Freezing one spin at a time: a lower bound for an octahedron in the Hubbard model

The six sites have one orbital each, and the 12 bonds are 1–2–3–4–5, 1–4, 1–5, 1–6, 2–5, 2–6, 3–5, 3–6 and 4–6. The Hamiltonian is H = −t Σ hᵢⱼ + U Σ nᵢ↑nᵢ↓, where hᵢⱼ = Σσ (c†ᵢσ cⱼσ + h.c.) hops along a bond. Here t = 1 and U = 2, so energies are in units of t.

We bound E₀, the lowest energy of this finite lattice model with eight electrons, from below using only 6×6 matrices.

Bounds are rounded outwards (lower ones down, upper ones up, after a tiny safety margin that can shift even round values), unless marked “about”. Gaps and percentages come from the printed numbers.

The one-electron levels are −4, 0 (three times) and 2 (twice), so eight free electrons close a shell below a gap of 2.000. Minimizing the one-body part and the interaction separately gives about −4.00. From above, the best determinant found gives −2.6666 and a numerical eigenvector of spin 0 over 225 determinants gives E₀ ≤ −2.9838, a correlation energy of 0.3172.

Every multiplet has a state with four electrons of each spin. Write H = H↑ + H↓, where H↑ has the up spins' one-body terms and half of the interaction. The down electrons don't move in H↑ (a Falicov–Kimball model), so its minimum is found by freezing them on four sites, raising those by 1, and filling the lowest four levels. H↓ has the same minimum. There are 15 patterns, in 2 symmetry classes, and all were bounded in interval arithmetic in <0.01 s. A bond is cut if just one of its ends holds a frozen electron.

frozen on | equivalent patterns | bonds cut | moving electrons there | energy ≥
{1, 2, 3, 5} | 12 | 6 | 2.37 | −1.4922
{1, 2, 3, 4} | 3 | 8 | 2.59 | −1.3723

With {1, 2, 3, 5} frozen, the filled levels are −3.388, 0.382, 0.514 and 1, and the next is 2.618. No pattern cuts fewer than its six bonds. Before rounding, the filled levels add up to the table's first energy, so E₀ ≥ 2×(−1.4922) = −2.9844. That closes 99.9% of the distance from −4.00 to the upper bound and leaves 0.19% of the correlation energy. A term Σ wᵢ(nᵢ↑ − nᵢ↓) can be moved from one half to the other, but all sites are equivalent and the bound is concave in w, so that gains nothing. For other U and electron numbers N the same steps give:

U | N | a lowest pattern at w = 0 | bonds cut | E₀ ≥ | E₀ ≤ (determinant)
−4 | 8 | {1, 2, 3, 5} | 6 | −20.109 | −18.877
0.5 | 8 | {1, 2, 3, 5} | 6 | −6.689 | −6.666
4 | 8 | {1, 2, 3, 5} | 6 | 1.570 | 2.501
8 | 8 | {1, 2, 3, 5} | 6 | 10.084 | 11.251
16 | 8 | {1, 2, 3, 5} | 6 | 26.440 | 27.626
2 | 2 | {1} | 4 | −7.720 | −7.666
2 | 4 | {1, 2} | 6 | −7.428 | −7.074
2 | 6 | {1, 2, 3} | 8 | −6.223 | −5.417
2 | 10 | {1, 2, 3, 4, 5} | 4 | 3.999 | 4.001